Power iteration with two-sided bounds for the spin-1 XXZ model on the complete bipartite graph of 2 + 3 sites

The bonds ⟨ij⟩ are 1–3, 1–4, 1–5, 2–3, 2–4, 2–5. H = Σ J [SᵢˣSⱼˣ + SᵢʸSⱼʸ + Δ SᵢᶻSⱼᶻ], in the sector whose total Sᶻ is N below its maximum. Enclose the lowest eigenvalue E₀ for
  (a) N = 5; J = 2; Δ = 0
  (b) N = 5; J = 2; Δ = 1
  (c) N = 5; J = 2; Δ = −2

Bounds are rounded outwards (lower ones down, upper ones up). Percentages come from the rounded numbers as printed.

(a) Turn sites 1 and 2 by π about z, which reverses the sign of the transverse terms (Marshall). Label each site by its number m of steps down from Sᶻ = 1, and write each coefficient as ψ times the root of the product of the binomial coefficients C(2, m). No off-diagonal element is positive, so by Perron–Frobenius some ground state is nonnegative and has every symmetry. Up to the site permutations (3 4 5), (1 2) and (3 4), and flipping all spins, the amplitudes (with their weights) are ψ₁ on 22100 (12), ψ₂ on 21200 (24), ψ₃ on 21110 (96), ψ₄ on 20210 (24), ψ₅ on 20111 (16), ψ₆ on 11210 (48), ψ₇ on 11111 (32). The weight w counts the configurations that share an amplitude, times that product. H is symmetric for the squared norm Σ wψ², and ⟨H⟩ = Σ wψ(Hψ)/Σ wψ². On the amplitudes, H acts as
  (Hψ)₁ = −4ψ₂ − 16ψ₃
  (Hψ)₂ = −2ψ₁ − 4ψ₄ − 8ψ₆
  (Hψ)₃ = −2ψ₁ − 2ψ₄ − 2ψ₅ − 4ψ₆ − 4ψ₇
  (Hψ)₄ = −4ψ₂ − 8ψ₃
  (Hψ)₅ = −12ψ₃
  (Hψ)₆ = −4ψ₂ − 8ψ₃
  (Hψ)₇ = −12ψ₃

For any positive ψ, E₀ lies between the least and the greatest ratio Hψ/ψ (Collatz–Wielandt), taken entry by entry. A well-chosen constant minus H amplifies the ground state. Apply 4 − H repeatedly, removing common factors. Each row gives valid bounds, rounded outwards, with the first entry that sets each, and the best are kept:
ψ | Hψ | least ratio | greatest ratio
(1, 1, 1, 1, 1, 1, 1) | (−20, −14, −14, −12, −12, −12, −12) | −20.0000 (ψ₁) | −12.0000 (ψ₄)
(12, 9, 9, 8, 8, 8, 8) | (−180, −120, −120, −108, −108, −108, −108) | −15.0000 (ψ₁) | −13.3333 (ψ₂)
(57, 39, 39, 35, 35, 35, 35) | (−780, −534, −534, −468, −468, −468, −468) | −13.6924 (ψ₂) | −13.3714 (ψ₄)
(504, 345, 345, 304, 304, 304, 304) | (−6900, −4656, −4656, −4140, −4140, −4140, −4140) | −13.6905 (ψ₁) | −13.4956 (ψ₂)
The last ψ has ⟨H⟩ = −385516800/28421112 ≤ −13.5644.

Hence −13.6905 ≤ E₀ ≤ −13.5644, a gap of 0.93% of the trial energy's depth below the best unsymmetrized configuration (at 0). Numerically (uncertified) E₀ ≈ −13.5647, so the lower bound has over 99% of the slack.

(b) Now
  (Hψ)₁ = −8ψ₁ − 4ψ₂ − 16ψ₃
  (Hψ)₂ = −2ψ₁ − 2ψ₂ − 4ψ₄ − 8ψ₆
  (Hψ)₃ = −2ψ₁ − 2ψ₃ − 2ψ₄ − 2ψ₅ − 4ψ₆ − 4ψ₇
  (Hψ)₄ = −4ψ₂ − 8ψ₃
  (Hψ)₅ = −12ψ₃
  (Hψ)₆ = −4ψ₂ − 8ψ₃
  (Hψ)₇ = −12ψ₃

Apply 1 − H repeatedly:
ψ | Hψ | least ratio | greatest ratio
(1, 1, 1, 1, 1, 1, 1) | (−28, −16, −16, −12, −12, −12, −12) | −28.0000 (ψ₁) | −12.0000 (ψ₄)
(29, 17, 17, 13, 13, 13, 13) | (−572, −248, −248, −204, −204, −204, −204) | −19.7242 (ψ₁) | −14.5882 (ψ₂)
(601, 265, 265, 217, 217, 217, 217) | (−10108, −4336, −4336, −3180, −3180, −3180, −3180) | −16.8187 (ψ₁) | −14.6543 (ψ₄)
The last ψ has ⟨H⟩ = −293590896/18412092 ≤ −15.9455.

Hence −16.8187 ≤ E₀ ≤ −15.9455, a gap of 11% of the trial energy's depth below the best unsymmetrized configuration (at −8). Numerically E₀ ≈ −16.0000, so the lower bound has 94% of the slack.

(c) Now
  (Hψ)₁ = 16ψ₁ − 4ψ₂ − 16ψ₃
  (Hψ)₂ = −2ψ₁ + 4ψ₂ − 4ψ₄ − 8ψ₆
  (Hψ)₃ = −2ψ₁ + 4ψ₃ − 2ψ₄ − 2ψ₅ − 4ψ₆ − 4ψ₇
  (Hψ)₄ = −4ψ₂ − 8ψ₃
  (Hψ)₅ = −12ψ₃
  (Hψ)₆ = −4ψ₂ − 8ψ₃
  (Hψ)₇ = −12ψ₃

Apply 15 − H repeatedly:
ψ | Hψ | least ratio | greatest ratio
(1, 1, 1, 1, 1, 1, 1) | (−4, −10, −10, −12, −12, −12, −12) | −12.0000 (ψ₄) | −4.0000 (ψ₁)
(19, 25, 25, 27, 27, 27, 27) | (−196, −262, −262, −300, −300, −300, −300) | −11.1112 (ψ₄) | −10.3157 (ψ₁)
(481, 637, 637, 705, 705, 705, 705) | (−5044, −6874, −6874, −7644, −7644, −7644, −7644) | −10.8426 (ψ₄) | −10.4864 (ψ₁)
The last ψ has ⟨H⟩ = −1201244928/111111612 ≤ −10.8111.

Hence −10.8426 ≤ E₀ ≤ −10.8111, a gap of 0.29% of the trial energy's depth below the best unsymmetrized configuration (at 0). Numerically E₀ ≈ −10.8113, so the lower bound has over 99% of the slack.